Two-sided bounds on the ionization energies of cis-HCSH

HCSH is a chain H–C–S–H′ with dihedral angle τ (0° is cis), with z pointing from C to S and H in the yz plane on the +y side. It has C–H = 1.11 Å, C–S = 1.64 Å, S–H′ = 1.40 Å, ∠HCS = 112°, ∠H′SC = 111° and τ = 0°. Ĥ is the Coulomb Hamiltonian of 8 electrons (16 more are frozen) in 7 orbitals: 8a′² 9a′² 2a″² 10a′² of Hartree–Fock (RHF) in cc-pVDZ, and the span of their 3 most occupied MP2 natural virtuals. Its rounded integrals define a finite-basis problem, not the continuum one. Energies are in eV, with totals counted from E(RHF) = −436.456 Eh. The Fock levels are 8a′ −17.14 (34% on S), 9a′ −13.03 (70% on S), 2a″ −11.93 (83% on S), 10a′ −10.18 (79% on C), 3a″ 4.62 (79% on C), 11a′ 10.43 and 12a′ 11.71 (52% on C). Percentages are uncertified weights of orbitals on atoms and, below, of vectors in excitations i → a of the RHF determinant (only the largest are listed).

ψ is the lowest of 260 ¹A′ states (in Cs). Bound the vertical ionization energies I₁ ≤ I₂ ≤ …, counted within each symmetry, to ²A′ and ²A″ states of HCSH⁺ in the same orbitals, with trial spaces of up to n + 1 holes and n particles (1h, 2h1p, …) and sharp floors under higher levels. Bounds are rounded outwards. Widths are taken from the printed bounds; other table entries, intermediate steps and diagnostics use unrounded values.

As exceptions, the intervals for I + ε and comparisons between bounds come from the printed numbers. In the tables, the Ritz value θ₁ is an upper bound, and so is rounded up.

A converged Temple bound fixes ψ's energy at −1.3592. Counted from there, Ritz values θ_j are upper bounds on I_j. Let W be the Gram matrix of their residuals, with W₁₁ = σ₁². Let β_m be level m + 1, rounded down after an untimed diagonalization and proved by a Cholesky factorization, so that I_(m+1) ≥ β_m. If θ_m < β_m, the eigenvalues of the m×m matrix θ_j δ_jk − W_jk/√((β_m − θ_j)(β_m − θ_k)) are lower bounds on I₁ to I_m (Lehmann; Temple for m = 1).

²A′ has 404 states, beginning with 87% 10a′ hole, 91% 9a′ hole, 88% 2a″ 10a′ → 3a″ and 78% 8a′ hole, and β₁ = 12.73, β₂ = 15.25 and β₃ = 16.72. The bare 10a′ hole has θ = 10.181 + 1.359, and 47% of its variance is from 2h1p terms; its largest part is 9.8% 9a′ 2a″ 10a′ → 3a″ 12a′. At 3h2p, θ₁ = 9.191, θ₂ = 12.835, W₁₁ = 5.863, W₂₂ = 4.473 and |W₁₂| = 0.2571. Temple gives I₁ ≥ 9.191 − 5.863/(12.73 − 9.191) ≈ 7.53. For m = 2 the diagonal is 9.191 − 5.863/6.059 = 8.22 and 12.835 − 4.473/2.415 = 10.98, and the coupling 0.2571/√(6.059×2.415) = 0.0672, so I₁ ≥ 8.22 and I₂ ≥ 10.98.
space | size | ms | θ₁ | σ₁ | I₁ ≥ (m = 1) | I₁ ≥ (m = 2) | I₁ ≥ (m = 3) | I₂ without β₁
1h | 3 | 1 | 11.55 | 8.10 | −43.66 | −40.08 | – | [−6.13, 14.40]
2h1p | 29 | 0.9 | 9.98 | 5.26 | −0.08 | −4.42 | −15.73 | [4.72, 13.69]
3h2p | 127 | 2 | 9.20 | 2.42 | 7.53 | 8.22 | 3.93 | [10.98, 12.84]
4h3p | 277 | 7 | 9.09 | 1.03 | 8.79 | 8.91 | 8.94 | [12.48, 12.76]
5h4p | 375 | 12 | 9.071 | 0.297 | 9.046 | 9.055 | 9.058 | [12.720, 12.740]
6h5p | 401 | 14 | 9.0691 | 0.0874 | 9.0670 | 9.0678 | 9.0680 | [12.7368, 12.7384]
At 4h3p, m = 3 is 2.0 times as tight as Temple. At 3h2p, m = 3 is 3.2 times looser than Temple.

²A″ has 380 states, beginning with 93% 2a″ hole, 69% 10a′² → 3a″, 75% 9a′ 10a′ → 3a″ and 85% 9a′ 10a′ → 3a″, and β₁ = 15.07, β₂ = 16.77 and β₃ = 17.32. The bare 2a″ hole has θ = 11.927 + 1.359, and 15% of its variance is from 2h1p terms; its largest part is 9.5% 8a′ 2a″ 10a′ → 11a′ 12a′. At 3h2p, Temple gives I₁ ≥ 12.032 − 1.439²/(15.07 − 12.032) ≈ 11.35.
space | size | ms | θ₁ | σ₁ | I₁ ≥ (m = 1) | I₁ ≥ (m = 2) | I₁ ≥ (m = 3)
1h | 1 | 0.6 | 13.29 | 5.99 | −6.85 | – | –
2h1p | 23 | 1 | 12.93 | 5.42 | −0.81 | −28.84 | –
3h2p | 117 | 2 | 12.04 | 1.44 | 11.35 | 5.32 | −49.76
4h3p | 263 | 6 | 12.01 | 0.969 | 11.69 | 11.80 | 11.78
5h4p | 357 | 11 | 11.9897 | 0.127 | 11.9843 | 11.9862 | 11.9865
6h5p | 379 | 12 | 11.9895 | 0.0510 | 11.9886 | 11.9889 | 11.9889
At 5h4p, m = 3 is 1.7 times as tight as Temple. At 3h2p, m = 3 is 90 times looser than Temple.

The best bounds, including those from β, compare with Koopmans' theorem (ε is the Fock level, as rounded) as follows, for the distinct tabulated levels enclosed to within 2 eV:
state | largest part | I | width/I | Koopmans' −ε | I + ε
1 ²A′ | 87% 10a′ hole | [9.0680, 9.0691] | 0.012% | 10.18 | [−1.1120, −1.1109]
1 ²A″ | 93% 2a″ hole | [11.9889, 11.9895] | 0.0050% | 11.93 | [0.0589, 0.0595]
2 ²A′ | 91% 9a′ hole | [12.7368, 12.7384] | 0.013% | 13.03 | [−0.2932, −0.2916]